Sharing out the kinetic energy in He₄H₂⁹⁺ as an evenly spaced chain

Nuclei 1–6, of charges 2, 1, 2, 2, 1, 2, are fixed on the z axis at 0, 0.5, 1, 1.5, 2 and 2.5. An electron in ℝ³, at distances r₁, …, r₆ from them, has H = −½Δ − 2/r₁ − 1/r₂ − 2/r₃ − 2/r₄ − 1/r₅ − 2/r₆ in atomic units. How well do fragments of fewer than 6 nuclei bound its ground energy E from below?

Bounds are rounded outwards (lower ones down, upper ones up). Gaps, and the percentages of them closed, come from the printed bounds.

The point group D∞h makes the sites within {1,6}, {2,5} and {3,4} equivalent. The distances are
site | to 1 | to 2 | to 3 | to 4 | to 5 | to 6
1 | 0 | 0.5 | 1 | 1.5 | 2 | 2.5
2 | 0.5 | 0 | 0.5 | 1 | 1.5 | 2
3 | 1 | 0.5 | 0 | 0.5 | 1 | 1.5

If H is an average of Hamiltonians with charges on fewer sites, E is at least the average of their ground energies, since H's ground state is a trial state for each of these fragments. If each fragment's weight is shared among its images under D∞h, it's enough to match the total charges 4 on {1,6}, 2 on {2,5} and 4 on {3,4}. Single atoms do best with charge 10 each and the weights 2/5, 1/5 and 2/5, which gives E ≥ −50. For more sites, a search with linear programs picks weights, and charges in steps of 0.5. Beyond pairs it skips some sets of sites, favouring the most spread out. Pairs are certified in spheroidal coordinates, larger fragments by Birman–Schwinger.

With nearest-neighbour pairs:
−½Δ − 6/r₁ − 3/r₂ (sites 0.5 apart) ≥ −24.26, weight 2/3
−½Δ − 6/r₃ − 6/r₄ (sites 0.5 apart) ≥ −32.80, weight 1/3
The charges add up: (2/3)(6) = 4 on {1,6}; (2/3)(3) = 2 on {2,5}; (1/3)(12) = 4 on {3,4}. So E ≥ −(2/3)(24.26) − (1/3)(32.80) ≥ −27.11.

With all pairs:
−½Δ − 5/r₁ − 5/r₄ (sites 1.5 apart) ≥ −15.93, weight 4/5
−½Δ − 5/r₂ − 5/r₅ (sites 1.5 apart) ≥ −15.93, weight 1/5
The charges add up: (4/5)(5) = 4 on {1,6}; (1/5)(10) = 2 on {2,5}; (4/5)(5) = 4 on {3,4}. So E ≥ −(4/5)(15.93) − (1/5)(15.93) ≥ −15.93.

With triples:
−½Δ − 3.5/r₁ − 2/r₃ − 3/r₄ (sites 1, 1.5, 0.5 apart) ≥ −11.44, weight 37/94
−½Δ − 3.5/r₁ − 3/r₃ − 3.5/r₅ (sites 1, 2, 1 apart) ≥ −12.07, weight 4/47
−½Δ − 4/r₁ − 3.5/r₃ − 4/r₅ ≥ −14.73, weight 20/47
−½Δ − 3/r₁ − 3/r₃ − 3.5/r₆ (sites 1, 2.5, 1.5 apart) ≥ −10.17, weight 9/94
The charges add up: (37/94)(3.5) + (4/47)(3.5) + (20/47)(4) + (9/94)(6.5) = 4 on {1,6}; (4/47)(3.5) + (20/47)(4) = 2 on {2,5}; (37/94)(5) + (4/47)(3) + (20/47)(3.5) + (9/94)(3) = 4 on {3,4}. So E ≥ −(37/94)(11.44) − (4/47)(12.07) − (20/47)(14.73) − (9/94)(10.17) ≥ −12.78.

With quadruples:
−½Δ − 3.5/r₁ − 2.5/r₃ − 1.5/r₄ − 2.5/r₅ (sites 1, 1.5, 2, 0.5, 1, 0.5 apart) ≥ −12.36, weight 4/5
−½Δ − 3/r₁ − 2/r₃ − 2/r₄ − 3/r₆ (sites 1, 1.5, 2.5, 0.5, 1.5, 1 apart) ≥ −10.86, weight 1/5
The charges add up: (4/5)(3.5) + (1/5)(6) = 4 on {1,6}; (4/5)(2.5) = 2 on {2,5}; (4/5)(4) + (1/5)(4) = 4 on {3,4}. So E ≥ −(4/5)(12.36) − (1/5)(10.86) ≥ −12.06.

All 6 nuclei together, with 20 Sturmian shells each, give −11.9075 ≤ E ≤ −11.9015 in 0.7 s. Gaps are measured from −11.9015.
fragments | site sets tried | lower | gap/(−E) | previous gap closed | added time
atoms | 3 | −50 | 320% | – | –
nearest-neighbour pairs | 3 | −27.11 | 128% | 60% | 0.3 s
all pairs | 9 | −15.93 | 34% | 74% | 0.2 s
triples | 8 | −12.78 | 7.4% | 78% | 4.3 s
quadruples | 8 | −12.06 | 1.3% | 82% | 14 s

By weight, the chosen pairs are 1.50 apart, against 1.17 over all 15 pairs. Searching again without one pair and its equivalents takes −15.93 to −17.40 for {1,4} and −16.19 for {2,5}. The pair bound lets each fragment choose its own state, with these uncertified moments:
state | ⟨−½Δ⟩ | ⟨1/r⟩ at 1,6 | ⟨1/r⟩ at 2,5 | ⟨1/r⟩ at 3,4
{1,4}, charges 5, 5 | 12.0 | 2.80 | – | 2.80
{2,5}, charges 5, 5 | 12.0 | – | 2.80 | –
all 6 | 4.1 | 0.870 | 1.44 | 2.42
On average they pay 12.0 of kinetic energy for 27.9 of attraction, where the real state pays 4.1 for 16.0.

The nuclei repel by at least 45.59, so the −27.11 from nearest-neighbour pairs, unlike the atoms' bound, puts this geometry above −2, the energy of He⁺ and 5 distant bare nuclei.